CH₃⁸⁺ as an irregular cluster: a lower bound from the local energy, built term by term

An electron moves around these fixed nuclei, with positions (x, y, z) in bohr:
  1: charge 6 at (−0.02, 0, 0)
  2: charge 1 at (0.77, −0.62, −0.07)
  3: charge 1 at (0.95, 0.03, −0.19)
  4: charge 1 at (1.66, −0.06, 0.02)
E is the ground-state energy. In atomic units, without the constant repulsion between the nuclei, H = −∇²/2 + V, where V is the sum over the nuclei of −(charge)/(distance from the nucleus). Write Δ for ∇².
A variational calculation with many Gaussians gives E ≈ −20.609 (computed). The task is to prove a lower bound without a basis set.

Terms that are alike share a coefficient, and are written as sums:
  Σ_A is over nucleus 1
  Σ_B is over nucleus 2
  Σ_C is over nucleus 3
  Σ_D is over nucleus 4
  Σ_K is over the pair (2, 3), 0.69 apart
  Σ_L is over the pair (3, 4), 0.75 apart
  Σ_M is over the pair (1, 2), 1.0 apart
  Σ_N is over the pair (1, 3), 0.99 apart
  Σ_O is over the pair (2, 4), 1.1 apart
Inside a sum, a is the electron's distance from the first nucleus and b from the second. So |∇a| = 1 and Δa = 2/a, and c = ∇a·∇b is the cosine of the angle between the directions to the two nuclei. Also r² = x² + y² + z².

The local energy of φ = exp(−S) is
  W = Hφ/φ = V + ΔS/2 − |∇S|²/2.
For any state ψ, integration by parts gives ⟨ψ|H − W|ψ⟩ = ∫|∇ψ − ψ∇φ/φ|²/2 ≥ 0, so E ≥ inf W (Barta's inequality). Here S must be finite inside the region. It may have cusps, but no kink across a surface, which would add a delta function to W. W is concave in the coefficients of S, so optimizing them is a convex problem with one constraint for each configuration, and only a few constraints are active. Adding a multiple of f to S changes W at the rate Δf/2 − ∇S·∇f. It can raise the best bound by at most its coefficient times the sum of these rates, weighted by the active constraints' Lagrange multipliers. Limits are for ε → 0⁺. Where W diverges, the constraint is that its leading coefficient is not negative, and the rates are those of that coefficient. The rates use the printed coefficients. Multipliers and optimized values are only computed. The multipliers add up to 1, apart from those where W diverges, and negligible ones are left out. “Proved” means that W ≥ the bound was verified for all configurations by interval arithmetic on boxes, with 1/r as a coordinate far away, and with each pole bounded through its coefficient. Proved bounds are rounded down, and the gaps and their percentages come from the bounds and E as printed.

Start with S = α Σ_A(a) + β Σ_B(a) + γ Σ_C(a) + δ Σ_D(a), a product of orbitals on all the nuclei. W's poles at the nuclei must not be negative, so α ≥ 6, β ≥ 1, γ ≥ 1 and δ ≥ 1. But far away all the ∇a are parallel, so |∇S|² tends to at least 81, and the best bound is only −81/2. S needs each cusp only near its own nucleus.

Each new term comes from a scan of simple ones, with additive constants sized from the variational calculation. Every candidate in turn is added, with all the coefficients roughly optimized, and one is picked by how close its bound comes to the computed E, with a penalty for a long formula. The other candidates shown are sampled afterwards, favouring those that gain, but leaving out any that beat it or nearly tie. Pairs of the candidates shown are tried too, though some may be skipped. A pair is kept only if it looks clearly better than those tried that include the term picked and have no tiny coefficient. The search also tries dropping a term that it added earlier. These tries are reported only when they are adopted.

Round 1. About 430 candidates are tried for a term ηf, including these:
  f = Σ_L(1/(a² + b²)), Δf = Σ_L(−12/(a² + b²)² + 8a²/(a² + b²)³ + 8b²/(a² + b²)³ + 16abc/(a² + b²)³).
  f = Σ_O(ln(0.1 + (a − b)²)), Δf = Σ_O(4(a − b)/(a(0.1 + (a − b)²)) − 4(a − b)/(b(0.1 + (a − b)²)) + 4(1 − c)/(0.1 + (a − b)²) + 8(a − b)²(c − 1)/(0.1 + (a − b)²)²).
  f = ln(5 Σ_A(exp(−3a)) + Σ_B(exp(−3a)) + Σ_C(exp(−3a)) + Σ_D(exp(−3a))).
  f = ln(0.03 Σ_A(exp(−3a)) + Σ_B(exp(−3a)) + Σ_C(exp(−3a)) + Σ_D(exp(−3a))).
  f = Σ_K(ab/(0.05 + a + b)), Δf = Σ_K(2a/(b(0.05 + a + b)) + 2b/(a(0.05 + a + b)) + 2c/(0.05 + a + b) − 2a(2 + c)/(0.05 + a + b)² − 2b(2 + c)/(0.05 + a + b)² + 4ab(1 + c)/(0.05 + a + b)³).
With all the coefficients optimized again:
  f | best η | bound
  Σ_L(1/(a² + b²)) | no gain (meaning under about 1% of what is left to gain)
  Σ_O(ln(0.1 + (a − b)²)) | −0.18 | −35.11
  ln(5 Σ_A(exp(−3a)) + Σ_B(exp(−3a)) + Σ_C(exp(−3a)) + Σ_D(exp(−3a))) | −0.53 | −20.74
  ln(0.03 Σ_A(exp(−3a)) + Σ_B(exp(−3a)) + Σ_C(exp(−3a)) + Σ_D(exp(−3a))) | −0.95 | −22.82
  Σ_K(ab/(0.05 + a + b)) | 2.3 | −24.02
Keep ln(5 Σ_A(exp(−3a)) + Σ_B(exp(−3a)) + Σ_C(exp(−3a)) + Σ_D(exp(−3a))), so that S = α Σ_A(a) + β Σ_B(a) + γ Σ_C(a) + δ Σ_D(a) + η ln(5 Σ_A(exp(−3a)) + Σ_B(exp(−3a)) + Σ_C(exp(−3a)) + Σ_D(exp(−3a))).
With η = −0.52, δ = 0.014, γ = 0.02, β = 0.015 and α = 4.49, E ≥ −20.743 is proved, which leaves a gap of 0.13 to the computed E.
At the optimum, the active constraints are:
  (1) (0.1886, −0.0135, 0.2255), 0.31 from nucleus 1: multiplier 0.66
  (2) (−0.11, 0.02, 0), 0.092 from nucleus 1: multiplier 0.34

Round 2. About 430 candidates are tried for a term ζf, including these:
  f = Σ_D(√(0.1 + a²)), Δf = Σ_D(3/√(0.1 + a²) − a²/((0.1 + a²)√(0.1 + a²))).
  f = Σ_D(√(0.05 + a²)), Δf = Σ_D(3/√(0.05 + a²) − a²/((0.05 + a²)√(0.05 + a²))).
  f = Σ_K(ln(a + b)), Δf = Σ_K(2/(a(a + b)) + 2/(b(a + b)) − 2(1 + c)/(a + b)²).
  f = Σ_M(ln(a + b)), Δf = Σ_M(2/(a(a + b)) + 2/(b(a + b)) − 2(1 + c)/(a + b)²).
  f = ln(Σ_A(exp(−5a)) + 1.5 Σ_B(exp(−5a)) + Σ_C(exp(−5a)) + Σ_D(exp(−5a))).
  f = Σ_N(ln(a + b)), Δf = Σ_N(2/(a(a + b)) + 2/(b(a + b)) − 2(1 + c)/(a + b)²).
One more from the sample is left out, because its weighted sum of rates is unreliable.
With all the coefficients optimized again:
  f | rates at (1), (2) | weighted sum | best ζ | bound
  Σ_D(√(0.1 + a²)) | 3.9, −5.3 | 0.77 | no gain
  Σ_D(√(0.05 + a²)) | 3.9, −5.4 | 0.74 | no gain
  Σ_K(ln(a + b)) | 2.2, −4.8 | −0.18 | −0.039 | −20.736
  Σ_M(ln(a + b)) | −0.78, −1.3 | −0.96 | −0.066 | −20.695
  ln(Σ_A(exp(−5a)) + 1.5 Σ_B(exp(−5a)) + Σ_C(exp(−5a)) + Σ_D(exp(−5a))) | 13.5, −22.9 | 1.1 | 0.060 | −20.712
  Σ_N(ln(a + b)) | −0.71, −1.6 | −1.0 | −0.076 | −20.687
Keep Σ_N(ln(a + b)), so that S = α Σ_A(a) + β Σ_B(a) + γ Σ_C(a) + δ Σ_D(a) + η ln(5 Σ_A(exp(−3a)) + Σ_B(exp(−3a)) + Σ_C(exp(−3a)) + Σ_D(exp(−3a))) + ζ Σ_N(ln(a + b)).
With ζ = −0.07, η = −0.54, δ = 0.01, γ = 0.085, β = 0.019 and α = 4.486, E ≥ −20.69 is proved, which leaves a gap of 0.081.
At the optimum, the active constraints are:
  (1) (−0.05, −0.28, 0.25), 0.38 from nucleus 1: multiplier 0.345
  (2) (0.19, 0.06, −0.05), 0.22 from nucleus 1: multiplier 0.35
  (3) (−0.105, 0.023, 0.006), 0.088 from nucleus 1: multiplier 0.3
  (4) (1.02, −0.75, −0.1), 0.28 from nucleus 2: multiplier 0.005

Round 3. About 430 candidates are tried for a term κf, including these:
  f = ln(0.03 Σ_A(exp(−12a)) + Σ_B(exp(−12a)) + Σ_C(exp(−12a)) + Σ_D(exp(−12a))).
  f = ln(0.7 Σ_A(exp(−5a)) + Σ_B(exp(−5a)) + Σ_C(exp(−5a)) + Σ_D(exp(−5a))).
  f = Σ_N(a/(0.5 + b)), Δf = Σ_N(2/(a(0.5 + b)) − 2a/(b(0.5 + b)²) − 2c/(0.5 + b)² + 2a/(0.5 + b)³).
  f = ln(Σ_A(exp(−5a)) + Σ_B(exp(−5a)) + Σ_C(exp(−5a)) + 2 Σ_D(exp(−5a))).
  f = Σ_B(ln(0.01 + a²)), Δf = Σ_B(6/(0.01 + a²) − 4a²/(0.01 + a²)²).
  f = Σ_N(ln(a² + b²)), Δf = Σ_N(12/(a² + b²) − 4a²/(a² + b²)² − 4b²/(a² + b²)² − 8abc/(a² + b²)²).
With all the coefficients optimized again:
  f | rates at (1), (2), (3), (4) | weighted sum | best κ | bound
  ln(0.03 Σ_A(exp(−12a)) + Σ_B(exp(−12a)) + Σ_C(exp(−12a)) + Σ_D(exp(−12a))) | 43, 25, −63, 27 | 4.8 | 0.0049 | −20.677
  ln(0.7 Σ_A(exp(−5a)) + Σ_B(exp(−5a)) + Σ_C(exp(−5a)) + Σ_D(exp(−5a))) | 17, 7.3, −25, 13 | 0.99 | 0.061 | −20.659
  Σ_N(a/(0.5 + b)) | −1.8, −1.3, 3.1, −1.7 | −0.15 | −0.044 | −20.685
  ln(Σ_A(exp(−5a)) + Σ_B(exp(−5a)) + Σ_C(exp(−5a)) + 2 Σ_D(exp(−5a))) | 17.0, 7.28, −25.4, 12.8 | 0.86 | 0.073 | −20.658
  Σ_B(ln(0.01 + a²)) | 0.50, 6.4, −9.5, −23 | −0.55 | −0.013 | −20.683
  Σ_N(ln(a² + b²)) | −6.1, 17, −8.6, −8.1 | 1.2 | 0.0052 | −20.683
Keep ln(Σ_A(exp(−5a)) + Σ_B(exp(−5a)) + Σ_C(exp(−5a)) + 2 Σ_D(exp(−5a))), so that S = α Σ_A(a) + β Σ_B(a) + γ Σ_C(a) + δ Σ_D(a) + η ln(5 Σ_A(exp(−3a)) + Σ_B(exp(−3a)) + Σ_C(exp(−3a)) + Σ_D(exp(−3a))) + ζ Σ_N(ln(a + b)) + κ ln(Σ_A(exp(−5a)) + Σ_B(exp(−5a)) + Σ_C(exp(−5a)) + 2 Σ_D(exp(−5a))).
With κ = 0.073, ζ = −0.07, η = −0.68, δ = 0.01, γ = 0.08, β = 0.014 and α = 4.435, E ≥ −20.66 is proved, which leaves a gap of 0.051.
At the optimum, the active constraints are:
  (1) (0.15, 0.07, −0.05), 0.19 from nucleus 1: multiplier 0.36
  (2) (−0.08, −0.24, 0.22), 0.33 from nucleus 1: multiplier 0.31
  (3) (−0.11, 0.02, 0.01), 0.093 from nucleus 1: multiplier 0.28
  (4) (0.2, −0.61, 0.22), 0.64 from nucleus 2: multiplier 0.05

Round 4. About 420 candidates are tried for a term νf, including these:
  f = Σ_M(ln(a + b)).
  f = Σ_L(1/(0.1 + ab)), Δf = Σ_L(−2a/(b(0.1 + ab)²) − 2b/(a(0.1 + ab)²) − 2c/(0.1 + ab)² + 2a²/(0.1 + ab)³ + 2b²/(0.1 + ab)³ + 4abc/(0.1 + ab)³).
  f = ln(0.1 Σ_A(exp(−12a)) + Σ_B(exp(−12a)) + Σ_C(exp(−12a)) + Σ_D(exp(−12a))).
  f = Σ_K(a/(a + b)), Δf = Σ_K(2/(a(a + b)) − 2(2 + c)/(a + b)² − 2a/(b(a + b)²) + 4a(1 + c)/(a + b)³).
One more from the sample is left out, because its weighted sum of rates is unreliable.
With all the coefficients optimized again:
  f | rates at (1), (2), (3), (4) | weighted sum | best ν | bound
  Σ_M(ln(a + b)) | 1.5, −2.6, −1.3, −2.1 | −0.74 | −0.041 | −20.638
  Σ_L(1/(0.1 + ab)) | −6.4, 2.1, 4.4, 1.8 | −0.33 | −0.0062 | −20.657
  ln(0.1 Σ_A(exp(−12a)) + Σ_B(exp(−12a)) + Σ_C(exp(−12a)) + Σ_D(exp(−12a))) | 8.80, 36.6, −56.3, −12.7 | −1.9 | −0.0025 | −20.653
  Σ_K(a/(a + b)) | −1.17, 0.672, 0.0886, 1.04 | −0.14 | −0.13 | −20.648
Keep Σ_M(ln(a + b)), so that S = α Σ_A(a) + β Σ_B(a) + γ Σ_C(a) + δ Σ_D(a) + η ln(5 Σ_A(exp(−3a)) + Σ_B(exp(−3a)) + Σ_C(exp(−3a)) + Σ_D(exp(−3a))) + ζ Σ_N(ln(a + b)) + κ ln(Σ_A(exp(−5a)) + Σ_B(exp(−5a)) + Σ_C(exp(−5a)) + 2 Σ_D(exp(−5a))) + ν Σ_M(ln(a + b)).
With ν = −0.04, κ = 0.08, ζ = −0.05, η = −0.71, δ = 0.014, γ = 0.057, β = 0.049 and α = 4.3995, E ≥ −20.64 is proved, which leaves a gap of 0.031.

In all, S = 4.3995 Σ_A(a) + 0.049 Σ_B(a) + 0.057 Σ_C(a) + 0.014 Σ_D(a) − 0.71 ln(5 Σ_A(exp(−3a)) + Σ_B(exp(−3a)) + Σ_C(exp(−3a)) + Σ_D(exp(−3a))) − 0.05 Σ_N(ln(a + b)) + 0.08 ln(Σ_A(exp(−5a)) + Σ_B(exp(−5a)) + Σ_C(exp(−5a)) + 2 Σ_D(exp(−5a))) − 0.04 Σ_M(ln(a + b))
gives E ≥ −20.64. The gap is 0.15% of the binding energy, −E.